OH⁷⁺ at a bond length of 0.14: a two-sided bound from Temple's inequality, with a James–Coolidge function

Electrons 1 and 2 move around two fixed nuclei on the z axis: A, of charge 8, at z = −0.07, and B, of charge 1, at z = 0.07. Electron 1's distances from them are a₁ and b₁, electron 2's are a₂ and b₂, u is the distance between the electrons, and ∇ acts on the coordinates of both. E is the ground-state energy. In atomic units, without the constant Coulomb energy between A and B,
  H = −∇²/2 + V, with V = −8/a₁ − 8/a₂ − 1/b₁ − 1/b₂ + 1/u.
The task is to bound E from both sides, without a basis set. Proved bounds are rounded outwards at each step, starting from unrounded values, and the window comes from the printed bounds.

Use the prolate spheroidal coordinates λ₁ = (a₁ + b₁)/0.14 and μ₁ = (a₁ − b₁)/0.14, let p₁ = λ₁² − μ₁², and likewise for electron 2, so that V = 1/u − 900λ₁/(7p₁) − 900λ₂/(7p₂) + 100μ₁/p₁ + 100μ₂/p₂. The ground state is unique and positive, so it is a function of λ₁, μ₁, λ₂, μ₂ and u that is symmetric in 1 and 2. With Δ = ∇²,
  |∇λ₁|² = 10000(λ₁² − 1)/(49p₁), |∇μ₁|² = 10000(1 − μ₁²)/(49p₁), |∇u|² = 2, Δλ₁ = 20000λ₁/(49p₁), Δμ₁ = −20000μ₁/(49p₁), Δu = 4/u,
  ∇λ₁·∇u = (λ₁(p₁ − λ₂² − μ₂² + 10000u²/49) + 2λ₂μ₁μ₂)/(2up₁),
  ∇μ₁·∇u = −(μ₁(−p₁ − λ₂² − μ₂² + 10000u²/49) + 2λ₁λ₂μ₂)/(2up₁),
and likewise with 1 and 2 exchanged. The other products of gradients are 0.

Let E₁ be the next level among states of this form. On these states (H − E)(H − E₁) ≥ 0, as no level lies between. For a trial state with mean ⟨H⟩ < E₁ and variance σ² = ⟨H²⟩ − ⟨H⟩², that gives
  ⟨H⟩ − σ²/(E₁ − ⟨H⟩) ≤ E ≤ ⟨H⟩ (Temple's inequality).
E₁ may be replaced by a proved lower bound that is still above ⟨H⟩, but not by a variational estimate, which is too high. So first bound E₁ from below.

Leaving out the repulsion can only lower each level, and leaves sums of two orbital energies. The two orbitals have opposite angular momenta about the axis, and a larger angular momentum costs more. The lowest such state of this form is 1σ², and every other is at least as high as 1σ2σ or 1π².

To bound the orbital energies from below, let T = (k² − ∇²)/2 for one electron, and let −U be its attraction to the nuclei. By the Birman–Schwinger principle, it has as many levels below −k²/2 as kT⁻¹U has eigenvalues above k. For one nucleus of charge Z, that operator's eigenvalues are Z/n, and its eigenfunctions are the Sturmians of shell n, which are hydrogen-like orbitals that all have the exponent k. Keep the shells n ≤ N on each nucleus, and raise its other eigenvalues to Z/(N + 1). The result is the constant 9/(N + 1) plus an operator of finite rank, whose eigenvalues come from the Sturmians' overlaps, such as (1 + kR) exp(−kR) for two 1s Sturmians a distance R apart. Solving for k, separately for each parity in x and y, gives these lower bounds:
  orbital | N = 1 | N = 2 | N = 3
  1σ | −38.11 | −37.86 | −37.79
  2σ | −10.66 | −10.36 | −10.33
  1π | −10.13 | −10.05 | −10.04
Those for N = 3 were verified in interval arithmetic. They give −48.12 for 1σ2σ and −20.08 for 1π², which proves E₁ ≥ −48.12.

Now take ψ = P exp(−S), with P a polynomial and S = α(λ₁ + λ₂) + β(μ₁ + μ₂). Then
  Hψ = (WP + ∇S·∇P − ΔP/2) exp(−S), with W = V + ΔS/2 − |∇S|²/2.
If every term of P has a factor 1 + u/2 or u², the pole 1/u cancels. The variance is the mean square of Hψ/ψ − ⟨H⟩, the deviation of the local energy. The tables of regions show where that is large, but do not steer the search. Each round screens the unused terms in a fixed list of 46, with rough integrals and exponents. It shortlists the three that look best and, at random, up to three that look poorer, optimizes these more accurately, and keeps whichever gives the least σ². From round 4 on, it also keeps the runner-up, not counting near-ties, if that cuts σ² by a further 12% or so. For each state that is kept, P is optimized again after S is rounded. These rounds are only computed, and the last state is then treated rigorously.

Start with S = 0.6(λ₁ + λ₂) + 0.51(μ₁ + μ₂) and P = 1 + u/2.
Then ⟨H⟩ ≈ −70.28 and σ² ≈ 7.2. Temple's correction is about 7.2/22 ≈ 0.33.

Round 1. Of five regions, which may overlap, these have the largest shares of the variance:
  region | probability | share of σ² | mean deviation there
  u < 0.2 | 33% | 51% | −0.6
  an electron within 0.05 of a nucleus | 12% | 41% | −1
  μ₁μ₂ > 0.4 | 17% | 26% | −1.6
With the parameters that minimize σ² for each shortlisted term:
  term | its coefficient | ⟨H⟩ | σ²
  (1 + u/2)(λ₁μ₁² + λ₂μ₂²) | 0.013 | −70.28 | 4.36
  (1 + u/2)(λ₁μ₂² + λ₂μ₁²) | 0.0045 | −70.29 | 4.21
  (1 + u/2)(μ₁² + μ₂²) | 0.018 | −70.29 | 3.35
  λ₁λ₂u² | −0.0045 | −70.28 | 7.02
  λ₁λ₂(1 + u/2) | no gain (meaning under about 1%)
Keep (1 + u/2)(μ₁² + μ₂²). Rounded, S = 0.594(λ₁ + λ₂) + 0.497(μ₁ + μ₂) and P = (1 + u/2)(1 + 0.02(μ₁² + μ₂²)).
Then ⟨H⟩ ≈ −70.29 and σ² ≈ 3.4. Temple's correction is about 3.4/22 ≈ 0.15.

Round 2. Of five regions, which may overlap, these have the largest shares of the variance:
  region | probability | share of σ² | mean deviation there
  u < 0.2 | 32% | 50% | −1.2
  an electron over 0.3 from both nuclei | 21% | 19% | 0.2
  μ₁μ₂ > 0.4 | 17% | 21% | −0.8
With the parameters that minimize σ² for each shortlisted term:
  term | its coefficient | ⟨H⟩ | σ²
  u²(λ₁²μ₁ + λ₂²μ₂) | 0.0032 | −70.29 | 3.24
  u³(μ₁³ + μ₂³) | 0.059 | −70.29 | 3.27
  u³ | −0.48 | −70.30 | 2.34
  u² | −0.44 | −70.31 | 1.06
  u²(λ₁ + λ₂) | −0.035 | −70.30 | 2.30
  μ₁μ₂(1 + u/2) | 0.010 | −70.30 | 3.11
Keep u². Rounded, S = 0.589(λ₁ + λ₂) + 0.495(μ₁ + μ₂) and P = (1 + u/2)(1 + 0.02(μ₁² + μ₂²)) − 0.4u².
Then ⟨H⟩ ≈ −70.31 and σ² ≈ 1.1. Temple's correction is about 1.1/22 ≈ 0.050.

Round 3. Of five regions, which may overlap, these have the largest shares of the variance:
  region | probability | share of σ² | mean deviation there
  u < 0.2 | 33% | 50% | −0.2
  an electron within 0.05 of a nucleus | 11% | 26% | −0.4
  μ₁μ₂ > 0.4 | 18% | 20% | within ±0.05
With the parameters that minimize σ² for each shortlisted term:
  term | its coefficient | ⟨H⟩ | σ²
  u²(λ₁ + λ₂) | 0.027 | −70.312 | 0.854
  u³ | 0.46 | −70.311 | 0.775
  u²(λ₁μ₁μ₂ + λ₂μ₁μ₂) | −0.0039 | −70.308 | 1.04
  (1 + u/2)(λ₁³ + λ₂³) | 0.00015 | −70.313 | 0.852
  (1 + u/2)(λ₁μ₁ + λ₂μ₂) | 0.0031 | −70.310 | 0.992
Keep u³. Rounded, S = 0.588(λ₁ + λ₂) + 0.495(μ₁ + μ₂) and P = (1 + u/2)(1 + 0.02(μ₁² + μ₂²)) − 0.7u² + 0.5u³.
Then ⟨H⟩ ≈ −70.312 and σ² ≈ 0.78. Temple's correction is about 0.78/22 ≈ 0.035.

Round 4. Of five regions, which may overlap, these have the largest shares of the variance:
  region | probability | share of σ² | mean deviation there
  u < 0.2 | 34% | 46% | 0.2
  an electron within 0.05 of a nucleus | 11% | 32% | −0.4
  an electron over 0.3 from both nuclei | 20% | 26% | −0.5
With the parameters that minimize σ² for each shortlisted term:
  term | its coefficient | ⟨H⟩ | σ²
  (1 + u/2)(λ₁² + λ₂²) | 0.0011 | −70.313 | 0.690
  u²(λ₁μ₁μ₂ + λ₂μ₁μ₂) | no gain
Two more, within 2% of the best, are left out of the table.
Keep (1 + u/2)(λ₁² + λ₂²). Rounded, S = 0.592(λ₁ + λ₂) + 0.495(μ₁ + μ₂) and P = (1 + u/2)(1 + 0.02(μ₁² + μ₂²) + 0.001(λ₁² + λ₂²)) − 0.7u² + 0.4u³.
Then ⟨H⟩ ≈ −70.313 and σ² ≈ 0.70. Temple's correction is about 0.70/22 ≈ 0.032.

Round 5. Of five regions, which may overlap, these have the largest shares of the variance:
  region | probability | share of σ² | mean deviation there
  u < 0.2 | 33% | 52% | 0.2
  an electron within 0.05 of a nucleus | 11% | 32% | −0.1
  μ₁μ₂ > 0.4 | 18% | 24% | 0.3
With the parameters that minimize σ² for each shortlisted term:
  term | its coefficient | ⟨H⟩ | σ²
  (1 + u/2)(μ₁²μ₂ + μ₁μ₂²) | −0.0015 | −70.314 | 0.676
  (1 + u/2)(λ₁²λ₂ + λ₁λ₂²) | −0.00013 | −70.315 | 0.584
  λ₁λ₂(1 + u/2) | −0.0013 | −70.315 | 0.608
  (1 + u/2)(μ₁³ + μ₂³) | 0.0026 | −70.313 | 0.606
The table's best two together give σ² ≈ 0.503.
Keep (1 + u/2)(λ₁²λ₂ + λ₁λ₂²) and (1 + u/2)(μ₁³ + μ₂³). Rounded, S = 0.59(λ₁ + λ₂) + 0.497(μ₁ + μ₂) and P = (1 + u/2)(1 + 0.021(μ₁² + μ₂²) + 0.0014(λ₁² + λ₂²) − 0.0001(λ₁²λ₂ + λ₁λ₂²) + 0.0026(μ₁³ + μ₂³)) − 0.75u² + 0.5u³.
Then ⟨H⟩ ≈ −70.314 and σ² ≈ 0.52. Temple's correction is about 0.52/22 ≈ 0.024.

Round 6. With the parameters that minimize σ² for each shortlisted term:
  term | its coefficient | ⟨H⟩ | σ²
  u²(λ₁μ₁ + λ₂μ₂) | no gain
  (1 + u/2)(λ₁²μ₁ + λ₂²μ₂) | 0.00072 | −70.316 | 0.445
  u³(λ₁μ₂ + λ₂μ₁) | no gain
  u⁴ | −0.46 | −70.315 | 0.468
  (1 + u/2)(λ₁μ₁ + λ₂μ₂) | 0.0045 | −70.317 | 0.392
Keep (1 + u/2)(λ₁μ₁ + λ₂μ₂). Rounded, S = 0.588(λ₁ + λ₂) + 0.499(μ₁ + μ₂) and P = (1 + u/2)(1 + 0.022(μ₁² + μ₂²) + 0.0013(λ₁² + λ₂²) − 0.0001(λ₁²λ₂ + λ₁λ₂²) + 0.003(μ₁³ + μ₂³) + 0.004(λ₁μ₁ + λ₂μ₂)) − 0.77u² + 0.5u³.
Then ⟨H⟩ ≈ −70.316 and σ² ≈ 0.41. Temple's correction is about 0.41/22 ≈ 0.019.

Round 7. Of five regions, which may overlap, these have the largest shares of the variance:
  region | probability | share of σ² | mean deviation there
  u < 0.2 | 33% | 58% | 0.1
  an electron within 0.05 of a nucleus | 11% | 33% | −0.2
  μ₁μ₂ > 0.4 | 18% | 31% | 0.1
With the parameters that minimize σ² for each shortlisted term:
  term | its coefficient | ⟨H⟩ | σ²
  u²(μ₁²μ₂ + μ₁μ₂²) | no gain
  (1 + u/2)(λ₁ + λ₂) | 0.047 | −70.317 | 0.330
  u²(λ₁²μ₁ + λ₂²μ₂) | no gain
  u⁴ | −0.44 | −70.317 | 0.359
  (1 + u/2)(λ₁λ₂μ₁ + λ₁λ₂μ₂) | −0.00060 | −70.317 | 0.360
  u²(λ₁ + λ₂) | 0.022 | −70.317 | 0.370
Keep (1 + u/2)(λ₁ + λ₂). Rounded, S = 0.63(λ₁ + λ₂) + 0.5(μ₁ + μ₂) and P = (1 + u/2)(1 + 0.027(μ₁² + μ₂²) + 0.0022(λ₁² + λ₂²) − 0.00006(λ₁²λ₂ + λ₁λ₂²) + 0.004(μ₁³ + μ₂³) + 0.006(λ₁μ₁ + λ₂μ₂) + 0.048(λ₁ + λ₂)) − u² + 0.6u³.
Then ⟨H⟩ ≈ −70.317 and σ² ≈ 0.34. Temple's correction is about 0.34/22 ≈ 0.015.

Round 8. With the parameters that minimize σ² for each shortlisted term:
  term | its coefficient | ⟨H⟩ | σ²
  (1 + u/2)(μ₁²μ₂ + μ₁μ₂²) | no gain
  (1 + u/2)(λ₁μ₁μ₂ + λ₂μ₁μ₂) | no gain
  (1 + u/2)(λ₁λ₂μ₁ + λ₁λ₂μ₂) | −0.00086 | −70.317 | 0.292
  (1 + u/2)(λ₁μ₂ + λ₂μ₁) | −0.0012 | −70.317 | 0.311
  u²(λ₁ + λ₂) | 0.014 | −70.317 | 0.326
  u⁴ | −0.65 | −70.317 | 0.301
Keep (1 + u/2)(λ₁λ₂μ₁ + λ₁λ₂μ₂). Rounded, S = 0.63(λ₁ + λ₂) + 0.5(μ₁ + μ₂) and P = (1 + u/2)(1 + 0.026(μ₁² + μ₂²) + 0.002(λ₁² + λ₂²) − 0.0001(λ₁²λ₂ + λ₁λ₂²) + 0.004(μ₁³ + μ₂³) + 0.008(λ₁μ₁ + λ₂μ₂) + 0.048(λ₁ + λ₂) − 0.0008(λ₁λ₂μ₁ + λ₁λ₂μ₂)) − 0.96u² + 0.6u³.
Then ⟨H⟩ ≈ −70.317 and σ² ≈ 0.30. Temple's correction is about 0.30/22 ≈ 0.014.

Round 9. Of five regions, which may overlap, these have the largest shares of the variance:
  region | probability | share of σ² | mean deviation there
  u < 0.2 | 33% | 56% | 0.1
  an electron within 0.05 of a nucleus | 11% | 37% | −0.1
  μ₁μ₂ > 0.4 | 18% | 38% | within ±0.05
With the parameters that minimize σ² for each shortlisted term:
  term | its coefficient | ⟨H⟩ | σ²
  (1 + u/2)(λ₁³ + λ₂³) | no gain
  u⁴ | −0.65 | −70.317 | 0.264
  u²(μ₁ + μ₂) | 0.030 | −70.317 | 0.279
  u²(λ₁² + λ₂²) | −0.0024 | −70.317 | 0.280
Keep u⁴. Rounded, S = 0.63(λ₁ + λ₂) + 0.5(μ₁ + μ₂) and P = (1 + u/2)(1 + 0.026(μ₁² + μ₂²) + 0.002(λ₁² + λ₂²) − 0.00009(λ₁²λ₂ + λ₁λ₂²) + 0.004(μ₁³ + μ₂³) + 0.008(λ₁μ₁ + λ₂μ₂) + 0.048(λ₁ + λ₂) − 0.0008(λ₁λ₂μ₁ + λ₁λ₂μ₂)) − 1.1u² + 1.2u³ − 0.6u⁴.
Then ⟨H⟩ ≈ −70.317 and σ² ≈ 0.27. Temple's correction is about 0.27/22 ≈ 0.012.

Round 10. With the parameters that minimize σ² for each shortlisted term:
  term | its coefficient | ⟨H⟩ | σ²
  u²(λ₁²μ₂ + λ₂²μ₁) | 0.00028 | −70.317 | 0.262
  u²(μ₁ + μ₂) | 0.027 | −70.317 | 0.255
  λ₁λ₂u² | 0.0079 | −70.318 | 0.231
  u²(λ₁ + λ₂) | 0.022 | −70.318 | 0.255
Keep λ₁λ₂u². Rounded, S = 0.62(λ₁ + λ₂) + 0.5(μ₁ + μ₂) and P = (1 + u/2)(1 + 0.026(μ₁² + μ₂²) + 0.002(λ₁² + λ₂²) − 0.0003(λ₁²λ₂ + λ₁λ₂²) + 0.004(μ₁³ + μ₂³) + 0.008(λ₁μ₁ + λ₂μ₂) + 0.037(λ₁ + λ₂) − 0.0009(λ₁λ₂μ₁ + λ₁λ₂μ₂)) − 1.1u² + 1.2u³ − 0.8u⁴ + 0.008λ₁λ₂u².
Then ⟨H⟩ ≈ −70.318 and σ² ≈ 0.24. Temple's correction is about 0.24/22 ≈ 0.011.

Round 11. Of five regions, which may overlap, these have the largest shares of the variance:
  region | probability | share of σ² | mean deviation there
  u < 0.2 | 33% | 57% | 0.1
  an electron within 0.05 of a nucleus | 11% | 39% | within ±0.05
  μ₁μ₂ > 0.4 | 18% | 37% | 0.1
With the parameters that minimize σ² for each shortlisted term:
  term | its coefficient | ⟨H⟩ | σ²
  u²(μ₁ + μ₂) | 0.028 | −70.318 | 0.218
  u³(μ₁² + μ₂²) | −0.017 | −70.318 | 0.229
  (1 + u/2)(λ₁μ₁² + λ₂μ₂²) | no gain
Two more, within 2% of the best, are left out of the table.
Keep u²(μ₁ + μ₂). Rounded, S = 0.62(λ₁ + λ₂) + 0.5(μ₁ + μ₂) and P = (1 + u/2)(1 + 0.025(μ₁² + μ₂²) + 0.002(λ₁² + λ₂²) − 0.0003(λ₁²λ₂ + λ₁λ₂²) + 0.003(μ₁³ + μ₂³) + 0.008(λ₁μ₁ + λ₂μ₂) + 0.037(λ₁ + λ₂) − 0.001(λ₁λ₂μ₁ + λ₁λ₂μ₂)) − 1.1u² + 1.2u³ − 0.8u⁴ + 0.008λ₁λ₂u² + 0.03u²(μ₁ + μ₂).
Then ⟨H⟩ ≈ −70.317 and σ² ≈ 0.23. Temple's correction is about 0.23/22 ≈ 0.010.

Round 12. With the parameters that minimize σ² for each shortlisted term:
  term | its coefficient | ⟨H⟩ | σ²
  u²(μ₁²μ₂ + μ₁μ₂²) | no gain
  u³(μ₁²μ₂ + μ₁μ₂²) | no gain
  u³(μ₁³ + μ₂³) | no gain
  (1 + u/2)(λ₁μ₂ + λ₂μ₁) | −0.0020 | −70.318 | 0.202
  u³(λ₁ + λ₂) | −0.071 | −70.318 | 0.207
One more, within 2% of the best, is left out of the table.
Keep (1 + u/2)(λ₁μ₂ + λ₂μ₁). Rounded, S = 0.622(λ₁ + λ₂) + 0.496(μ₁ + μ₂) and P = (1 + u/2)(1 + 0.025(μ₁² + μ₂²) + 0.002(λ₁² + λ₂²) − 0.00026(λ₁²λ₂ + λ₁λ₂²) + 0.003(μ₁³ + μ₂³) + 0.007(λ₁μ₁ + λ₂μ₂) + 0.038(λ₁ + λ₂) − 0.0006(λ₁λ₂μ₁ + λ₁λ₂μ₂) − 0.002(λ₁μ₂ + λ₂μ₁)) − 1.04u² + 1.2u³ − 0.9u⁴ + 0.008λ₁λ₂u² + 0.06u²(μ₁ + μ₂).
Then ⟨H⟩ ≈ −70.317 and σ² ≈ 0.21. Temple's correction is about 0.21/22 ≈ 0.0095.
One more round still finds a gain, but only 12 rounds were planned, so stop here.

For the last state kept, Neumann's expansion of 1/u reduces the integrals to one dimension, where they were enclosed in interval arithmetic. One term of (Hψ)² has a factor 1/u², which that expansion can't treat. It is the square of a vector's component along the line between the electrons, and where they are close it was bounded by the whole vector's square, which adds a little to the variance. The result is ⟨H⟩ ≈ −70.317339 and σ² ≤ 0.209. Temple's correction is at most 0.209/22.1 ≤ 0.00946, which proves −70.32680 ≤ E ≤ −70.31733, a window of 0.0095.